Diamagnetism and the Landau bound combined

(a) A particle in the plane has H = Π² + V, where Π = p − A and ħ = 2m = 1. The field curl A is B = 2r² + 1, and V = 3r². Enclose its lowest energy E₀ over all angular momenta.
(b) As in (a), with B = 3r² + 1.

Bounds are rounded outwards (lower ones down, upper ones up). Gaps and percentages come from the rounded numbers as printed.

(a) As [Π₁, Π₂] = iB, Π² − B is a square. By the diamagnetic inequality also Π² ≥ div W − W² for any radial field W, with div W = W′ + W/r. Mixing them in shares θ and 1 − θ gives H ≥ U = V + θB + (1 − θ)(div W − W²).

θ = 1 has U = 5r² + 1, and so E₀ ≥ 1.

θ = 0 with W = 43r/25 has
  U = 3r² + (86/25 − 1849r²/625) = 26r²/625 + 86/25
  U − 86/25 = 26r²/625 ≥ 0
so E₀ ≥ 86/25 = 3.44.

θ = 1/4 with W = 43r/20 has
  U = 3r² + (1/4)(2r² + 1) + (3/4)(43/10 − 1849r²/400) = 53r²/1600 + 139/40
  U − 139/40 = 53r²/1600 ≥ 0
so E₀ ≥ 139/40 > 3.47.

Upper bound. Take A azimuthal, of size r³/2 + r/2. Radial states see the potential r⁶/4 + r⁴/2 + 13r²/4. The state ψ = e^(−ar²/2) has ⟨rⁿ⁺²⟩/⟨rⁿ⟩ = (n + 2)/(2a), and kinetic energy a. So ⟨H⟩ = a + 3/(2a³) + 1/a² + 13/(4a), which has a minimum near a = 2.24, and a = 7/3 gives E₀ ≤ 7/3 + 81/686 + 9/49 + 39/28 = 16579/4116 < 4.03.

So 3.47 ≤ E₀ ≤ 4.03, a gap of 21% of ⟨Π²⟩ (2.65). Numerically (uncertified) E₀ ≈ 4.009. On the same scale the lower bounds 1.00, 3.44 and 3.47 miss it by 114%, 21% and 20%, and the upper by 0.79%.

(b) θ = 1 has U = 6r² + 1, and so E₀ ≥ 1.

θ = 0 with W = 17r/10 has
  U = 3r² + (17/5 − 289r²/100) = 11r²/100 + 17/5
  U − 17/5 = 11r²/100 ≥ 0
so E₀ ≥ 17/5 = 3.4.

θ = 1/4 with W = 11r/5 has
  U = 3r² + (1/4)(3r² + 1) + (3/4)(22/5 − 121r²/25) = 3r²/25 + 71/20
  U − 71/20 = 3r²/25 ≥ 0
so E₀ ≥ 71/20 = 3.55.

Upper bound. Take A azimuthal, of size 3r³/4 + r/2. Radial states see the potential 9r⁶/16 + 3r⁴/4 + 13r²/4. The state ψ = e^(−ar²/2) has ⟨rⁿ⁺²⟩/⟨rⁿ⟩ = (n + 2)/(2a), and kinetic energy a. So ⟨H⟩ = a + 27/(8a³) + 3/(2a²) + 13/(4a), which has a minimum near a = 2.47, and a = 5/2 gives E₀ ≤ 5/2 + 27/125 + 6/25 + 13/10 = 532/125 = 4.256.

So 3.550 ≤ E₀ ≤ 4.256, a gap of 24% of ⟨Π²⟩ (2.98). Numerically (uncertified) E₀ ≈ 4.2263. On the same scale the lower bounds 1.000, 3.400 and 3.550 miss it by 108%, 28% and 23%, and the upper by 1.0%.